The 4fσ level of NLi⁹⁺ at R = 1.5 bohr

An electron in ℝ³ has H = −½Δ − 7/r_A − 3/r_B in atomic units, with A and B fixed 1.5 apart. In ξ = (r_A+r_B)/1.5 and η = (r_B−r_A)/1.5, 4fσ has axial angular momentum m = 0, no node in ξ and 3 nodes in η. We enclose the 4fσ eigenvalue E.

Bounds are rounded outwards (lower ones down, upper ones up). Gaps and percentages come from the printed numbers, unless stated otherwise.

At R = 0 the level is the 4f state of charge 10, at −25/8. 1sσ, 2pσ, 3dσ and 4fσ never cross, so at large R they end at −49/2 (n = 1 on A), −49/8 (n = 2 on A), −9/2 (n = 1 on B) and −49/18 (n = 3 on A), 4fσ with parabolic numbers n₁ = 0, n₂ = 2.

With E = −(8/9)p², 2r_Ar_B(H−E) splits into
X = −∂(ξ²−1)∂ + p²(ξ²−1) − 15ξ on ξ > 1 and Y = −∂(1−η²)∂ + p²(1−η²) − 6η on |η| < 1.
Let α be X's lowest eigenvalue, and β Y's fourth. Both grow with p, and they cancel at the p of 4fσ. So any p and λ with α ≥ λ ≥ −β prove E ≥ −(8/9)p², and the reverse inequalities prove the reverse.

For a lower bound take p = 2.1 and λ = −14.53, and put ν = 15/2p = 25/7 and x = 4.2(ξ−1). Expand in Laguerre functions, f = e^(−x/2) Σ cₖLₖ(x). X is the diagonal 8.4(k+1/2) − ν(ν−1) − 15, plus D†D with D = x d/dx + x/2 − 18/7. D†D is a sum of squares that link neighbouring k. Dropping the squares that reach k ≥ 3 can only lower X + 14.53. It leaves a diagonal tail ≥ 19.7 and this form, exact in the proof and rounded here:
−5.454c₀² + 2.946c₁² + 11.35c₂² + (2.571c₀ + c₁)² + (1.571c₁ + 2c₂)².
Gaussian elimination, here and below on the exact form, gives the pivots 1.16 (c₀), 0.708 (c₁), 1.40 (c₂). Each negative one counts an eigenvalue under λ, and with no negative pivot, α ≥ −14.53.

On series Σ (2l+1)uₗPₗ(η) of Legendre polynomials, Y − 14.53 has the form Σ [(2l+1)(l²+l−20.53)uₗ² + 6(l+1)(uₗ−uₗ₊₁)² + 4.41(l+1)(l+2)(uₗ−uₗ₊₂)²/(2l+3)]. Dropping the squares that reach l ≥ 7 leaves a tail ≥ 35.47 and this symmetric 7×7 band matrix:
l | diagonal | to l+1 | to l+2 | pivot
0 | −11.59 | −6 | −2.94 | −11.6
1 | −32.30 | −12 | −5.292 | −29.2
2 | −32.15 | −18 | −7.56 | −27.6
3 | −2.618 | −24 | −9.8 | 7.72
4 | 68.82 | −30 | −12.03 | 21.1
5 | 180.0 | −36 | – | 25.0
6 | 327.1 | – | – | 140
With 3 negative pivots, β ≥ 14.53 and E ≥ −(8/9)(2.1)² ≥ −3.920.

For an upper bound keep every square, but set the coefficients with k ≥ 3 or l ≥ 7 to zero, which can only raise α and β. At p = 2.09, λ = −14.55 and ν = 750/209, X + 14.55 gives
−5.559c₀² + 2.801c₁² + 11.16c₂² + (2.589c₀ + c₁)² + (1.589c₁ + 2c₂)² + (0.5885c₂)²,
which is about −2.5 at (c₀, c₁, c₂) = (9, −4, 1), so α < −14.55. Y − 14.55 gives Σ [(2l+1)(l²+l−20.55)uₗ² + 6(l+1)(uₗ−uₗ₊₁)² + 4.3681(l+1)(l+2)(uₗ−uₗ₊₂)²/(2l+3)]:
l | diagonal | to l+1 | to l+2 | pivot
0 | −11.64 | −6 | −2.912 | −11.6
1 | −32.41 | −12 | −5.242 | −29.3
2 | −32.35 | −18 | −7.488 | −27.9
3 | −2.901 | −24 | −9.707 | 7.37
4 | 68.45 | −30 | −11.91 | 18.0
5 | 193.8 | −36 | – | 6.82
6 | 385.1 | – | – | −406
With 4 negative pivots, β < 14.55 and E < −3.882.

Keeping N Laguerre and L Legendre terms, and tuning p, gives these bounds on E. The spreads are the distances between the two bounds on α, and on β, at the true p.
N | L | α spread | β spread | lower | upper | gap/(−E) | time
0 | 0 | – | – | −21.4 | none | – | 5 ms
2 | 5 | 0.5 | 1 | −4.60 | −3.76 | 22% | 7 ms
3 | 7 | 0.002 | 0.02 | −3.9091 | −3.8998 | 0.24% | 8 ms
4 | 9 | 5×10⁻⁶ | 3×10⁻⁵ | −3.900498 | −3.900484 | 0.00036% | 7 ms
5 | 11 | 7×10⁻⁸ | 1×10⁻⁸ | −3.900484967 | −3.900484931 | 9.2×10⁻⁷% | 7 ms
The first row, with no squares, solves 2p + 7.5/p − 56.25/p² = 9. With long cuts but one whole group of squares omitted, the bound is −8.08 without 6(1−η) (107% too low), −5.77 without D†D (48% too low) and −5.63 without p²(1−η²) (44% too low).

Uncertified, the eigenfunctions of X and Y for 4fσ have ⟨ξ⟩ = 1.536, ⟨ξ²⟩ = 2.566, ⟨η⟩ = −0.113 and ⟨η²⟩ = 0.492. So ⟨1/r_A⟩ = (4/3)(1.536 − 0.113)/(2.566 − 0.492) = 0.915, ⟨1/r_B⟩ = (4/3)(1.536 + 0.113)/(2.566 − 0.492) = 1.06. Their unrounded values give ⟨−½Δ⟩ = 5.68 and, by the virial theorem, dE/dR = −1.2.

Going through the united atom's n = 4 shell, cuts that reach a gap of 0.01% before rounding give:
level | ξ, η nodes | p | N | L | E
4sσ | 3, 0 | 1.6 | 6 | 6 | [−2.3119, −2.3118]
4pσ | 2, 1 | 1.7 | 5 | 7 | [−2.6916, −2.6915]
4pπ | 2, 0 | 1.7 | 4 | 6 | [−2.4481, −2.4480]
4dσ | 1, 2 | 2.0 | 4 | 8 | [−3.6764, −3.6763]
4dπ | 1, 1 | 1.8 | 4 | 6 | [−2.9269, −2.9265]
4dδ | 1, 0 | 1.7 | 4 | 5 | [−2.6144, −2.6141]
4fσ | 0, 3 | 2.1 | 4 | 8 | [−3.9009, −3.9004]
4fπ | 0, 2 | 2.0 | 4 | 7 | [−3.3867, −3.3864]
4fδ | 0, 1 | 1.8 | 3 | 6 | [−3.0192, −3.0191]
4fφ | 0, 0 | 1.8 | 3 | 5 | [−2.7697, −2.7695]
This proves 4fσ < 4dσ < 4fπ < 4fδ < 4dπ < 4fφ < 4pσ < 4dδ < 4pπ < 4sσ.